Two strictly correlated electrons in a dot of 9 squares

In the continuous plane, the density ρ is constant on unit squares, listed with their lowest corners: A (1,0) 0.4, B (2,0) 0.25, C (0,1) 0.15, D (1,1) 0.25, E (2,1) 0.35, F (1,2) 0.15, G (2,2) 0.2, H (3,2) 0.15, J (2,3) 0.1. Pairs at distance d repel with w = 1/d. V is the least mean repulsion of any plan, a joint distribution of the 2 positions with density ρ.

Bounds on V are rounded outwards (lower ones down, upper ones up). Gaps come from the printed numbers.

With ∫rρ = (4.05, 3.05) and ∫r²ρ ≈ 15.83, the mean d² of a pair is at most about 2(15.83 − 25.71/2) = 5.95, which would need a fixed centre of mass. As w is falling and convex in d², V ≥ 0.409.

A plan on cell centres becomes a continuous one, with the same distances, when all particles slide together across their cells. This one gives V ≤ 0.515:
probability | cells | d² | repulsion, rounded
0.2 | AE | 2 | 0.707
0.2 | AG | 5 | 0.447
0.05 | BD | 2 | 0.707
0.15 | BF | 5 | 0.447
0.05 | BJ | 9 | 0.333
0.15 | CE | 4 | 0.500
0.15 | DH | 5 | 0.447
0.05 | DJ | 5 | 0.447

For a lower bound, take any plan and round each coordinate up or down at random, independently and without bias, to a mesh of spacing h. That adds a variance of h²/6 on average, so if w″ ≤ κ the repulsion rises by at most κh²/6 for each pair and axis, or κh²/3 in all. Lowering 1/d to (3c² − d²)/(2c³) for d < c makes κ = 2/c³. Whatever the plan, each cell's weight goes equally to its corners, giving node occupations m. So for any potential u on the nodes, the rounded plan costs at least the mesh bound, Σmu + min(repulsion − Σu), minimized over all their configurations. For h = 1 and c = 2.3, with an optimal u rounded:
y = 0, x = 1, 2, 3: m = 0.1, 0.1625, 0.0625; u = 0.14, 0.196, 0.14
y = 1, x = 0, 1, 2, 3: m = 0.0375, 0.2, 0.3125, 0.15; u = 0.103, 0.234, 0.319, 0.234
y = 2, x = 0, 1, 2, 3, 4: m = 0.0375, 0.1375, 0.2375, 0.175, 0.0375; u = 0.086, 0.216, 0.295, 0.216, 0.086
y = 3, x = 1, 2, 3, 4: m = 0.0375, 0.1125, 0.1125, 0.0375; u = 0.123, 0.14, 0.123, 0.037
y = 4, x = 2, 3: m = 0.025, 0.025; u = 0.017, 0
Rounded down, Σmu is 0.4200 and the minimum is −0.0038, with particles at (1, 1) and (4, 2).

Finer meshes, with upper bounds from sliding plans across cells of side h (the best of which stands for V in gap/V), give
h | nodes | c | mesh bound | κh²/3, rounded up | V ≥ | V ≤ | gap/V | time
1 | 18 | 2.3 | 0.416 | 0.055 | 0.361 | 0.515 | 34% | 0.01 s
1/2 | 53 | 2.1 | 0.442 | 0.018 | 0.424 | 0.469 | 9.8% | 0.02 s
1/3 | 106 | 2 | 0.4491 | 0.0093 | 0.4398 | 0.4619 | 4.8% | 0.04 s
1/4 | 177 | 2 | 0.4503 | 0.0053 | 0.4450 | 0.4594 | 3.2% | 0.07 s
1/6 | 373 | 2 | 0.4512 | 0.0024 | 0.4488 | 0.4576 | 1.9% | 0.2 s
1/8 | 641 | 1.9 | 0.4539 | 0.0016 | 0.4523 | 0.4569 | 1.0% | 0.7 s

Averages over the finest plan (uncertified):
one electron in | its partner's position | distance
A, around (1.5, 0.5) | (2.6, 2.3) | 2.2
B, around (2.5, 0.5) | (1.5, 2.3) | 2.1
C, around (0.5, 1.5) | (2.6, 1.3) | 2.1
D, around (1.5, 1.5) | (3.2, 1.6) | 2.2
E, around (2.5, 1.5) | (1.0, 1.4) | 2.1
F, around (1.5, 2.5) | (2.4, 0.6) | 2.2
G, around (2.5, 2.5) | (1.6, 0.5) | 2.3
H, around (3.5, 2.5) | (1.5, 1.2) | 2.4
J, around (2.5, 3.5) | (2.0, 1.1) | 2.5